Weighted clusters for the spin-1/2 XXZ model on a modulated ruby lattice, J = (0.6, 1, 0.2), Δ = 0.5

Spins 1/2 sit on an infinite ruby lattice with a periodic pattern of couplings. Its 2D cell has six sites (A1 to A3, B1 to B3), and B2(0,−1) is B2 shifted by (0,−1) cells. Each cell's twelve bonds form three symmetry classes:
class 1, J₁ = 0.6: A1–A2, A1–A3, A2–A3 (making triangles)
class 2, J₂ = 1: B1–B2, B1–B3, B2–B3 (making triangles)
class 3, J₃ = 0.2: A1–B1, A1–B2(0,−1), A2–B2(−1,0), A2–B3, A3–B1(−1,0), A3–B3(0,−1) (making hexagons)
H = Σ J (SˣᵢSˣⱼ + SʸᵢSʸⱼ + Δ SᶻᵢSᶻⱼ) counts each bond once, with Δ = 0.5 and ħ = 1. Bound the ground-state energy per site, e.

Bounds are rounded outwards (lower ones down, upper ones up). Gaps and percentages come from the printed numbers.

Let t₁, t₂, t₃ be the means of ⟨SˣSˣ + SʸSʸ⟩ over each class and z₁, z₂, z₃ those of ⟨SᶻSᶻ⟩ over each class. Then e = 0.3 t₁ + 0.5 t₂ + 0.2 t₃ + 0.15 z₁ + 0.25 z₂ + 0.1 z₃. One bond splits by its total Sᶻ, with levels −0.375, 0.225, 0.075 in class 1; −0.625, 0.375, 0.125 in class 2; −0.125, 0.075, 0.025 in class 3. Term by term, e ≥ −(1/2) × 0.375 − (1/2) × 0.625 − 0.125 = −0.6250.

Any state bounds e from above. These repeat a unit along the given cell vectors, perhaps with commuting or disjoint gates on top, so that interval arithmetic can evaluate them on the infinite lattice.
optimized unit | repeated by | e ≤
18 unentangled spins | (1,1) (1,−2) | −0.15 + 10⁻⁶
18 spins with 36 commuting gates exp(−iθSᶻSᶻ), one a bond, in local axes | (1,1) (1,−2) | −0.1980
one 12-site and one 6-site cluster | (1,1) (1,−2) | −0.1999
one 12-site and one 6-site cluster joined by four 4-site gates | (1,1) (1,−2) | −0.2026

For Anderson's cluster bound, spread one cell's total couplings, 1.8 for t₁, 3 for t₂, 1.2 for t₃, 0.9 for z₁, 1.5 for z₂ and 0.6 for z₃, over the matching terms in a cluster, to make an operator W. Averaged over its symmetry copies, ⟨W⟩ = 6e in the ground state, so e ≥ λ/6 for its lowest eigenvalue λ. The weights can be tuned, and other terms added with weights that cancel over equivalent places, since neither changes that average. These are six of 50 clusters tried with tuned weights, each the best trade-off of bound and simplicity in its size range, except V, picked as a weaker contrast:
I, A1 with two of its four neighbours and three further sites: A1, A2, A3, B1(−1,0), B2(−1,0), B3(−1,0)
II, A1 with two of its four neighbours and five further sites: A1, A2, A3, B1(−1,0), B2(−1,0), B3(−1,0), A1(−1,0), A1(−1,1)
III, A1 with its four neighbours and five further sites: A1, A2, A3, B1(−1,0), B2(−1,0), B3(−1,0), B1, B2(0,−1), A1(−1,0), A1(−1,1)
IV, a class-2 triangle with its six neighbours and three further sites: B1, B2, B3, A1, A2, A1(0,1), A2(1,0), A3(1,0), A3(0,1), A3, A1(1,0), A2(0,1)
V, a class-1 triangle with its six neighbours and three further sites: A1, A2, A3, B1, B3, B1(−1,0), B2(−1,0), B2(0,−1), B3(0,−1), B2, B1(0,−1), B3(−1,0)
VI, B1 with its four neighbours and nine further sites: B1, B2, B3, A1(0,1), A3(0,1), A2(0,1), A1, A3(1,0), A2, A2(1,0), A3, A1(1,0), B2(0,−1), B3(1,−1)

The table has certified lower bounds on e, with the number of free weights in brackets. The gap is from a row's best bound to the best trial state's energy, relative to that energy's magnitude, 0.2026.
cluster | sites | bonds by class | equal weights | tuned weights | added pair terms | added four-site terms | gap | seconds
I | 6 | 3+3+2 | −0.2515 | −0.2462 (4) | none free | none free | 22% | 0.2
II | 8 | 3+3+4 | −0.2262 | −0.2204 (6) | −0.2199 (10) | −0.2196 (32) | 8.4% | 0.6
III | 10 | 3+3+6 | −0.2258 | −0.2175 (8) | −0.2171 (16) | not run | 7.2% | 0.6
IV | 12 | 9+3+6 | −0.2160 | −0.2158 (2) | none free | not run | 6.5% | 0.7
V | 12 | 3+9+6 | −0.2177 | −0.2172 (2) | none free | not run | 7.2% | 0.8
VI | 14 | 9+3+8 | −0.2247 | −0.2130 (16) | −0.2123 (56) | not run | 4.8% | 18
On VI, tuned weights close 53% of the gap from −0.2247 and added pair terms 3.2%.

Number the sites of IV from 1 to 12. Each row's terms share its weight evenly.
for | terms | equal weight | mean in a ground state of that W | tuned weight
t₁ | 4–5, 6–9, 7–8 | 0.6 | −0.121 | 0.61
t₁ | 4–10, 5–10, 6–12, 7–11, 8–11, 9–12 | 1.2 | −0.180 | 1.19
t₂ | 1–2, 1–3, 2–3 | 3 | −0.160 | 3
t₃ | 1–4, 1–8, 2–6, 2–7, 3–5, 3–9 | 1.2 | −0.242 | 1.2
z₁ | 4–5, 6–9, 7–8 | 0.3 | −0.052 | 0.36
z₁ | 4–10, 5–10, 6–12, 7–11, 8–11, 9–12 | 0.6 | −0.089 | 0.54
z₂ | 1–2, 1–3, 2–3 | 1.5 | −0.075 | 1.5
z₃ | 1–4, 1–8, 2–6, 2–7, 3–5, 3–9 | 0.6 | −0.092 | 0.6
Equal weights let t₁ be −0.180 on 4–10 but −0.121 on the equivalent 4–5. Tuning gives these two terms the weights 0.198 and 0.203, and both means become −0.160 in a mixture of the tuned W's lowest states. For total Sᶻ = 0, 1, 2, 3, 4, W's lowest levels are −1.2947, −1.2769, −1.1847, −0.9912, −0.7226, and no other sector goes below the least of them. With these rounded weights, interval Cholesky factorization proves W ≥ −1.2948, so e ≥ −0.2158.

The best lower bound is the table's entry for VI with added pair terms, whose certificate isn't printed. So −0.2123 ≤ e ≤ −0.2026, which is 0.0526 to 0.0623 below the unentangled state's −0.15. Diagonalizing 12 sites with periods (1,0) (1,−2) gives an uncertified −0.2072.
uncertified mean | optimum of cluster VI | best trial state | difference × coefficient in e
t₁ | −0.1599 | −0.1573 | 0.0008
t₂ | −0.1621 | −0.1617 | 0.0002
t₃ | −0.2228 | −0.1984 | 0.0049
z₁ | −0.0756 | −0.0727 | 0.0004
z₂ | −0.0777 | −0.0775 | 0.0001
z₃ | −0.0793 | −0.0468 | 0.0033
The last column adds up to 0.0097, which is cluster VI's gap.

Retuning cluster IV, without added terms, at other values of Δ gives these bounds, beside some of its uncertified means:
Δ | e ≥ | z₁ | z₂ | z₃
−0.1 | −0.1727 | −0.06 | −0.06 | −0.07
0.1 | −0.1859 | −0.07 | −0.07 | −0.08
0.3 | −0.2004 | −0.07 | −0.07 | −0.08
0.7 | −0.2320 | −0.08 | −0.08 | −0.10
0.9 | −0.2487 | −0.08 | −0.08 | −0.11
1.3 | −0.2833 | −0.08 | −0.08 | −0.12
Used as a trial state at another Δ, the original ground state has energy e + (0.3 z₁ + 0.5 z₂ + 0.2 z₃)(Δ − 0.5), which can't be below that row's bound. Since e ≤ −0.2026, Δ = 1.3 gives 0.3 z₁ + 0.5 z₂ + 0.2 z₃ ≥ (−0.2833 + 0.2026)/0.8 ≥ −0.101 and Δ = −0.1 gives 0.3 z₁ + 0.5 z₂ + 0.2 z₃ ≤ (−0.1727 + 0.2026)/(−0.6) ≤ −0.049.